Electron capture from He⁺ (n = 1) into V²²⁺ (n = 7)

An electron in ℝ³ has H = −½Δ − 23/r_A − 2/r_B in atomic units, with A and B fixed R apart. In ξ = (r_A+r_B)/R and η = (r_B−r_A)/R, the level 7iσ of VHe²⁴⁺ has axial angular momentum m = 0, no node in ξ and 6 nodes in η, and 8kσ has one more in η (the names are those of the united atom). How close do their energies E come for 5 ≤ R ≤ 7?

Bounds are rounded outwards (lower ones down, upper ones up). Percentages and the tables' bounds on the gap come from the printed numbers.

A's n = 7 parabolic state with n₁ = 0, n₂ = 6 has E ≈ −529/98 − 2/R − 126/(23R²) − 15.56/R³, and B's n = 1 state with n₂ = 0 has E ≈ −2 − 23/R. To order 1/R these uncertified curves meet at 21/(333/98) = 6.18, and with all their terms at 5.76. Their combinations have 6 + 0 = 6 or 7 nodes in η.

With E = −2p²/R², 2r_Ar_B(H−E) is the sum of X = −∂(ξ²−1)∂ + p²(ξ²−1) − 25Rξ on ξ > 1 and Y = −∂(1−η²)∂ + p²(1−η²) − 21Rη on |η| < 1. Both levels use X's lowest eigenvalue α, with Y's seventh or eighth β. Those never coincide, so 7iσ and 8kσ can't cross. As α + β grows with p and vanishes at a level, the level is above a trial energy exactly when α + β > 0 there. On Laguerre and Legendre series, X and Y are diagonal plus a sum of squares. Dropping the squares beyond a cut gives exact floors under α and β, and zeroing the coefficients beyond it gives ceilings.
At R = 5.9 and p = 10.2, 7iσ has α ≤ −134 and β ≤ 133, so α + β ≤ −1, and 8kσ has α ≥ −134.7 and β ≥ 135.3, so α + β ≥ 0.6. In Y, 104.0(1−η²) − 123.9η crests at η = −0.60 with the value 140.9, 8.1 above 7iσ's β ≈ 132.8, so the electron has to tunnel from B to A.

At 5.9, cuts at N Laguerre and L Legendre terms give:
N | L | 7iσ | 8kσ | apart by at least | time
2 | 13 | [−17.1, −5.9] | [−10.8, −5.2] | overlap | 20 ms
2 | 15 | [−8.27, −6.00] | [−6.43, −5.67] | overlap | 20 ms
3 | 17 | [−6.28, −6.08] | [−5.94, −5.85] | 0.14 | 20 ms
3 | 19 | [−6.128, −6.111] | [−5.895, −5.881] | 0.216 | 20 ms
3 | 21 | [−6.117, −6.113] | [−5.888, −5.883] | 0.225 | 20 ms
4 | 21 | [−6.115, −6.113] | [−5.884, −5.883] | 0.229 | 20 ms

From 5 to 7 the two trade places. The last column has each one's probability (uncertified) of being on B's side of the crest in Y's potential.
R | 7iσ | 8kσ | gap ≤ | on B
5 | [−6.76, −6.75] | [−6.09, −6.08] | 0.68 | 0.71, 0.25
5.5 | [−6.36, −6.35] | [−6.01, −6.00] | 0.36 | 0.58, 0.36
5.9 | [−6.1139, −6.1138] | [−5.8836, −5.8835] | 0.231 | 0.27, 0.67
6.3 | [−5.99, −5.98] | [−5.69, −5.68] | 0.31 | 0.05, 0.90
7 | [−5.88, −5.87] | [−5.33, −5.32] | 0.56 | <0.01, 0.96

A table says nothing between its rows, but the product RE falls as R grows, by the virial theorem. So on a stretch [x, y] the gap is at least (y × 8kσ's floor at y − x × 7iσ's ceiling at x)/y. For instance,
on [6.56, 7], (6.56×5.93 − 7×5.33)/7 ≥ 0.227;
on [6.3, 6.56], (6.3×5.98 − 6.56×5.55)/6.56 ≥ 0.192;
on [6.14, 6.3], (6.14×6.02 − 6.3×5.69)/6.3 ≥ 0.177;
on [5.92, 6.02], (5.92×6.105 − 6.02×5.832)/6.02 ≥ 0.171;
on [5.82, 5.92], (5.82×6.151 − 5.92×5.876)/5.92 ≥ 0.171;
on [5.7, 5.82], (5.7×6.218 − 5.82×5.915)/5.82 ≥ 0.174;
on [5.19, 5.52], (5.19×6.59 − 5.52×6)/5.52 ≥ 0.196;
on [5, 5.19], (5×6.75 − 5.19×6.07)/5.19 ≥ 0.432.
10 stretches prove a gap of at least 0.150, 21 stretches (0.4 s) prove 0.210, and 48 stretches (1.0 s) prove 0.226. So the least gap is in [0.226, 0.231], which fixes it to 2.2%; its top end is 12% of He⁺'s n = 1 binding energy.

The slopes of the two series differ by 21/R² − 11.0/R³ − 46.7/R⁴ = 0.511 at R = 5.90. With that, Landau–Zener theory (no bound) gives even odds of capture in one passage at the radial speed π(0.231)²/(2 ln 2 × 0.511) = 0.24.